Weighted clusters for the spin-1/2 ring-exchange model on the line graph of the quartz net, J = (1, 1, 1), K = 0.2

Spins 1/2 sit on the infinite line graph of the quartz net (a site on each of its bonds, with two sites joined if those bonds meet). Its 3D cell has six sites (A1 to A6), and A6(1,0,1) is A6 shifted by (1,0,1) cells. Each cell's 18 bonds form three symmetry classes:
class 1, J₁ = 1: A1–A5, A1–A6(1,0,1), A2–A3, A2–A4, A3–A4(0,0,−1), A5–A6(1,0,0) (making chains)
class 2, J₂ = 1: A1–A4, A1–A4(1,1,0), A2–A5, A2–A5(−1,0,0), A3–A6, A3–A6(0,−1,0) (making chains)
class 3, J₃ = 1: A1–A2, A1–A3(1,1,1), A2–A6, A3–A5(−1,0,0), A4–A5, A4–A6(0,−1,1) (making chains)
H = Σ J Sᵢ·Sⱼ + K Σ R counts each bond once, with K = 0.2 and ħ = 1. Each cell has a term R on the rings A1–A2–A4–A5, A1–A3(1,1,1)–A4(1,1,0)–A6(1,0,1) and A2–A3–A5(−1,0,0)–A6. It is the cyclic permutation of the four spins plus its inverse. Bound the ground-state energy per site, e.

Bounds are rounded outwards (lower ones down, upper ones up), and a tiny safety margin can shift even round values. Gaps and percentages come from the printed numbers.

Let c₁, c₂, c₃ be the means of ⟨S·S⟩ over each class and r that of ⟨R⟩ over the rings. Then e = c₁ + c₂ + c₃ + 0.1 r. One bond has S·S = −3/4, 1/4 at total spin 0, 1, with levels −0.75, 0.25. R lies between −2 and 2. Term by term, e ≥ −3 × 0.75 − (1/2) × 0.4 = −2.4500.

Any state bounds e from above. These repeat a unit along the given cell vectors, perhaps with commuting or disjoint gates on top, so that interval arithmetic can evaluate them on the infinite lattice.
optimized unit | repeated by | e ≤
six unentangled spins | (1,0,0) (0,1,0) (0,0,1) | −0.3 + 10⁻⁶
one 16-site and one 8-site cluster | (1,2,0) (1,1,−2) (1,0,0) | −0.4855
one 16-site and one 8-site cluster joined by five 4-site gates | (1,2,0) (1,1,−2) (1,0,0) | −0.5372

For Anderson's cluster bound, spread one cell's total couplings, 6 for c₁, 6 for c₂, 6 for c₃ and 0.6 for r, over the matching terms in a cluster, to make an operator W. Averaged over its symmetry copies, ⟨W⟩ = 6e in the ground state, so e ≥ λ/6 for its lowest eigenvalue λ. The weights can be tuned, and other terms added with weights that cancel over equivalent places, since neither changes that average. These are six of 49 clusters tried with tuned weights, each the best trade-off of bound and simplicity in its size range, except IV, picked as a weaker contrast:
I, a tetrahedron with two of its twelve neighbours: A1, A2, A4, A5, A3, A5(−1,0,0)
II, a triangle with five of its ten neighbours: A1, A2, A4, A5, A3(0,0,1), A1(−1,−1,0), A6(0,−1,1), A5(−1,0,0)
III, a class-2 bond with its eight neighbours: A1, A4, A3(0,0,1), A6(1,0,1), A6(0,−1,1), A3(1,1,1), A1(−1,−1,0), A4(1,1,0), A2, A5
IV, a hexagon with four of its twelve neighbours: A1, A4, A3(0,0,1), A2(0,0,1), A5(0,0,1), A6(1,0,1), A2, A5, A1(0,0,1), A4(0,0,1)
V, A1 with its six neighbours and six further sites: A1, A5, A6(1,0,1), A4, A4(1,1,0), A2, A3(1,1,1), A5(0,0,1), A6(1,0,0), A2(1,0,0), A3(1,0,1), A3(1,0,0), A2(1,0,1)
VI, a triangle with its ten neighbours and one further site: A1, A2, A4, A5, A3(0,0,1), A1(−1,−1,0), A6(0,−1,1), A3, A5(−1,0,0), A6, A6(1,0,1), A4(1,1,0), A3(1,1,1), A6(0,0,1)

The table has certified lower bounds on e, with the number of free weights in brackets. The gap is from a row's best bound to the best trial state's energy, relative to 0.5622, that state's depth below the infinite-temperature energy 0.025.
cluster | sites | bonds by class | equal weights | tuned weights | added pair terms | added four-site terms | gap | seconds
I | 6 | 3+3+3 | −0.9501 | −0.7311 (6) | −0.7295 (7) | −0.7268 (13) | 34% | 0.1
II | 8 | 4+5+4 | −0.7808 | −0.6563 (11) | −0.6562 (17) | −0.6548 (83) | 21% | 0.6
III | 10 | 6+6+6 | −0.8021 | −0.6541 (8) | −0.6541 (11) | −0.6541 (59) | 21% | 0.8
IV | 10 | 8+4+4 | −1.0893 | −0.9501 (2) | −0.9501 (3) | none free | 73% | 0.3
V | 13 | 8+8+8 | −0.7440 | −0.6523 (10) | −0.6517 (26) | not run | 20% | 4
VI | 14 | 8+9+8 | −0.7493 | −0.6494 (25) | −0.6470 (65) | not run | 20% | 22
On VI, tuned weights close 47% of the gap from −0.7493 and added pair terms 1.1%. The 8 sites of II beat the 10 of IV by 0.2953.

Number the sites of III from 1 to 10. Each row's terms share its weight evenly.
for | terms | equal weight | mean in a ground state of that W | tuned weight
c₁ | 1–4, 2–3 | 2 | 0.000 | 2.11
c₁ | 1–10, 2–9 | 2 | 0.000 | 3
c₁ | 5–7, 6–8 | 2 | 0.000 | 0.89
c₂ | 1–2 | 1 | −0.250 | 2.95
c₂ | 1–8, 2–7 | 2 | −0.683 | 2.95
c₂ | 3–5, 4–6 | 2 | −0.750 | 0.05
c₂ | 9–10 | 1 | −0.750 | 0.05
c₃ | 1–6, 2–5 | 2 | 0.000 | 2.11
c₃ | 1–9, 2–10 | 2 | 0.000 | 3
c₃ | 3–7, 4–8 | 2 | 0.000 | 0.89
r | 1–9–2–10 | 0.2 | −1.000 | 0.3
r | 1–6–8–4, 7–3–2–5 | 0.4 | −1.866 | 0.3
Equal weights let c₂ be −0.750 on 3–5 but −0.250 on the equivalent 1–2. Tuning gives these two terms the weights 0.025 and 3.0, and both means become −0.424 in a mixture of the tuned W's lowest states. For total Sᶻ = 0, 1, 2, 3, 4, W's lowest levels are −3.9259, −3.9246, −3.9246, −3.8881, −1.6620, and no other sector goes below the least of them. With these rounded weights, interval Cholesky factorization proves W ≥ −3.9259, so e ≥ −0.6544. The table's −0.6541 comes from a separate certificate, with the weights tuned to seven decimals.

The best lower bound is the table's entry for VI with added pair terms, whose certificate isn't printed. So −0.6470 ≤ e ≤ −0.5372, which is 0.2372 to 0.3470 below the unentangled state's −0.3. Diagonalizing 18 sites with periods (1,1,−1) (1,0,1) (0,1,1) gives an uncertified −0.6059.
uncertified mean | optimum of cluster VI | best trial state | difference × coefficient in e
c₁ | −0.0381 | −0.0807 | −0.0426
c₂ | −0.4196 | −0.3918 | 0.0278
c₃ | −0.0754 | 0.0207 | 0.0961
r | −1.1374 | −0.8538 | 0.0284
The last column adds up to 0.1097, which differs from cluster VI's gap of 0.1098 owing to rounding.

Retuning cluster V, without added terms, at other values of K gives these bounds, beside its uncertified means:
K | e ≥ | c₁ | c₂ | c₃ | r
−0.4 | −0.6880 | −0.27 | 0.10 | −0.33 | 0.93
−0.2 | −0.6033 | −0.27 | 0.08 | −0.34 | 0.75
0 | −0.5572 | −0.11 | −0.22 | −0.23 | −0.31
0.4 | −0.7715 | −0.04 | −0.43 | −0.06 | −1.23
0.6 | −0.8965 | −0.04 | −0.42 | −0.06 | −1.27
1 | −1.1544 | −0.05 | −0.39 | −0.06 | −1.31
Used as a trial state at another K, the original ground state has energy e + (0.5 r)(K − 0.2), which can't be below that row's bound. Since e ≤ −0.5372, K = 1 gives r ≥ (−1.1544 + 0.5372)/0.4 ≥ −1.543 and K = 0 gives r ≤ (−0.5572 + 0.5372)/(−0.1) ≤ 0.200.